Delsarte–Yudin bounds for 174 particles on the sphere S² with the logarithmic repulsion −ln r

N = 174 classical particles lie on the unit sphere in ℝ³, and r is the chord between two. The energy E sums −ln r over all 15051 pairs, and E₀ is its minimum.

Bounds are rounded outwards (lower ones down, upper ones up). Gaps come from the printed bounds, and shares of the gap are rounded so that they add up.

With t = x·y = 1 − r²/2, a pair has f(t) = −½ ln(2 − 2t). The zonal polynomials of S² are P₁ = t, P₂ = (3t² − 1)/2, P₃ = (5t³ − 3t)/2, P₄ = (35t⁴ − 30t² + 3)/8, P₅ = (63t⁵ − 70t³ + 15t)/8, P₆ = (231t⁶ − 315t⁴ + 105t² − 5)/16, P₇ = (429t⁷ − 693t⁵ + 315t³ − 35t)/16, … By the addition theorem, each structure factor S_k = 1 + (1/87) Σ_pairs P_k(t) is a sum of squares. For h = Σ c_k P_k,
E = 15138 c₀ − 87 h(1) + Σ_pairs (f − h) + 87 Σ_(k≥1) c_k S_k,
so E₀ ≥ 15138 c₀ − 87 h(1) if h ≤ f and c₁, c₂, … ≥ 0.

Where should h touch f? The uniform moments are ⟨t^j⟩ = 0, 1/3, 0, 1/5, 0, 1/7, 0, 1/9, 0, … If S₁ to S_m vanished, a particle's 173 partners would have Σ t^j = 174⟨t^j⟩ − 1 = −1, 57, −1, 169/5, −1, 167/7, −1, 55/3, −1, … up to j = m. Rule m, the Gauss or Radau quadrature for these sums, puts w partners at each root t of a polynomial. As f's derivatives are nonnegative, its Hermite interpolant there is an h ≤ f. Each has c_k ≥ 0, and proves E₀ ≥ 87 Σ w f. The last column is the rule's own 1 + Σ w P_(m+1)(t), which no real configuration can make negative. The table skips some m, and its entries are calculated from the unrounded t and w.
m | polynomial | t (w) | f(t) | lower bound | S_(m+1)
1 | 173t + 1 | −0.006 (173) | −0.3495 | −5260 | −85
2 | (t + 1)(43t − 14) | −1 (43.25), 0.326 (129.75) | −0.6931, −0.1496 | −4297 | −94
3 | 85t² + t − 28 | −0.580 (86.48), 0.568 (86.52) | −0.5752, 0.07320 | −3778 | −66
4 | (t + 1)(70t² − 27t − 14) | −1 (19.22), −0.294 (88.64), 0.680 (65.15) | −0.6931, −0.4755, 0.2230 | −3563 | −70
6 | (t + 1)(945t³ − 385t² − 405t + 77) | −1 (10.81), −0.578 (56.86), 0.174 (67.13), 0.812 (38.21) | −0.6931, −0.5746, −0.2512, 0.4883 | −3339 | −58
7 | 2765t⁴ + 70t³ − 2340t² − 30t + 231 | −0.862 (30.07), −0.344 (56.37), 0.331 (56.38), 0.850 (30.18) | −0.6574, −0.4945, −0.1453, 0.6006 | −3281 | −48
15 | degree 8 | −0.961 (8.72), −0.799 (19.16), …, 0.511 (27.06), 0.780 (19.26), 0.945 (9.27) | −0.6832, −0.6401, …, 0.01109, 0.4107, 1.104 | −3161.47 | −31
23 | degree 12 | −0.983 (3.88), −0.909 (8.81), …, 0.716 (14.61), 0.862 (10.63), 0.958 (6.09) | −0.6888, −0.6699, …, 0.2826, 0.6422, 1.239 | −3153.149 | −5.1
24 | degree 13 | −1 (0.86), −0.964 (5.28), …, 0.717 (14.46), 0.862 (10.57), 0.958 (6.08) | −0.6931, −0.6840, …, 0.2853, 0.6435, 1.240 | −3153.138 | 14
At m = 25, the rule has a root outside (−1, 1). Rule 24 has S₂₆ = 26, S₂₇ = −16, S₂₈ = −4.9, S₂₉ = 1.4, S₃₀ = −2.3.

For an explicit h of degree 6, round the nodes to −1, −0.6, −0.6, 0.2, 0.2, 0.8, 0.8 (doubled where h is tangent). Calculated unrounded and shown to 5 decimals, f's divided differences are
order 0: −0.69315, −0.58158, −0.58158, −0.235, −0.235, 0.45815, 0.45815
order 1: 0.27893, 0.3125, 0.43322, 0.625, 1.15525, 2.5
order 2: 0.08393, 0.1509, 0.23973, 0.88374, 2.24126
order 3: 0.05581, 0.11104, 0.46001, 2.26253
order 4: 0.04603, 0.24926, 1.28751
order 5: 0.11291, 0.74161
order 6: 0.34928
h = −0.69315 + 0.27893(t + 1) + 0.08393(t + 1)(t + 0.6) + 0.05581(t + 1)(t + 0.6)² + 0.04603(t + 1)(t + 0.6)²(t − 0.2) + 0.11291(t + 1)(t + 0.6)²(t − 0.2)² + 0.34928(t + 1)(t + 0.6)²(t − 0.2)²(t − 0.8)
= −0.34948 + 0.5211t + 0.25906t² − 0.0335t³ − 0.00222t⁴ + 0.46219t⁵ + 0.34928t⁶
= −0.21368 + 0.69908 P₁ + 0.33776 P₂ + 0.19202 P₃ + 0.10836 P₄ + 0.05869 P₅ + 0.02419 P₆.
Here f − h = (t + 1)(t + 0.6)²(t − 0.2)²(t − 0.8)² f⁽⁷⁾(ξ)/5040 ≥ 0, h(1) = 1.20642 and E₀ ≥ −3340.

Rule 24 violates S₂₇ ≥ 0. Linear programs go further, with h ≤ f proved in interval arithmetic.
degree | k > 24 held at S_k ≈ 0 | nearest shells t (w) with w ≥ 0.01, uncertified | lower bound | next S_k ≤ −0.002 (k ≤ 58) | seconds
27 | 27 | 0.718 (14.43), 0.862 (10.57), 0.958 (6.07) | −3153.136 | S₂₈ = −20 | 0.2
28 | 27, 28 | 0.718 (14.36), 0.862 (10.55), 0.958 (6.07) | −3153.133 | S₂₉ = −19 | 0.1
29 | 27, 28, 29 | 0.72 (14.16), 0.862 (10.5), 0.958 (6.07) | −3153.126 | S₃₀ = −11 | 0.1
30 | 27, 28, 29, 30 | 0.721 (13.92), 0.863 (10.46), 0.958 (6.06) | −3153.121 | S₃₁ = −16 | 0.2
58 | 26, 27, 28, 29, 30, 31, 32, 33, 34, 35, 36, 37, 38, 39, 40, 41, 45, 46, 47, 49, 51, 52, 53, 54, 55, 56, 57, 58 | 0.838 (5.72), 0.878 (5.7), 0.959 (5.91) | −3153.016 | – | 0.6

The best of 618 numerical descents has, numerically, the point group O, 8 kinds of site and the Delaunay coordinations 4 (×6), 5 (×24), 6 (×120), 7 (×24), with t from −1 to 0.964. Its verified energy gives −3153.016 ≤ E₀ ≤ −3152.750. Random positions average −2907.1, so the correlation energy (the amount that the upper bound saves) is 245.7. Relative to the correlation energy, the gap is 858% at degree 1, 466% at 2, 254% at 3, 167% at 4, 76% at 6, 52% at 7, 3.5% at 15, 0.16% at 23, 0.16% at 24, 0.16% at 27, 0.16% at 28, 0.15% at 29, 0.15% at 30 and 0.11% at 58.

Of the remaining gap of 0.266, Σ (f − h) supplies 43.1% (all shares are uncertified, and from unrounded values). Here the trial's pairs are assigned to the relaxed optimum's nearest shell in t, for the first 7 of 26:
r | partners, relaxed | partners, trial | share of gap
0.288 | 5.91 | 6.21 | 41.2%
0.494 | 5.70 | 5.38 | 0.8%
0.569 | 5.72 | 6.21 | 0.6%
0.745 | 10.7 | 10.07 | 0.3%
0.839 | 5.42 | 5.93 | under 0.1%
0.967 | 8.75 | 6.48 | under 0.1%
1.008 | 6.64 | 9.1 | under 0.1%
The S_k supply 56.9%, with 30.0% from those that the next table leaves out. Forbidding P_k at degree 58 adds the last column to the relative gap. A 0 means zero within the solvers' tolerance.
k | c_k | relaxed S_k | trial S_k | share of gap | loss
1 | 0.741 | 0 | 0 | 0% | 2300%
2 | 0.402 | 0 | 0 | 0% | 715%
20 | 0.00165 | 0 | 0.19 | 10.1% | 0.46%
22 | 0.000372 | 0 | 0.036 | 0.4% | 0.094%
23 | 0.000107 | 0 | 1.6 | 5.5% | 0.020%
24 | 0 | 7.8 | 9.4 | 0% | 0
25 | 0 | 13 | 6.9 | 0% | 0
26 | 5.72×10⁻⁵ | 0 | 0.028 | 0.1% | 0.0029%
27 | 0.000142 | 0 | 1.1 | 4.9% | 0.027%
32 | 0.000335 | 0 | 0.53 | 5.9% | 0.027%

No slack term can exceed the gap, so a ground state has every r ≥ 0.11 (by interval bounds on the last f − h; the trial's least is 0.267) and S₁ ≤ 0.266/(87c₁) ≤ 0.0042, or |Σx| ≤ 0.86.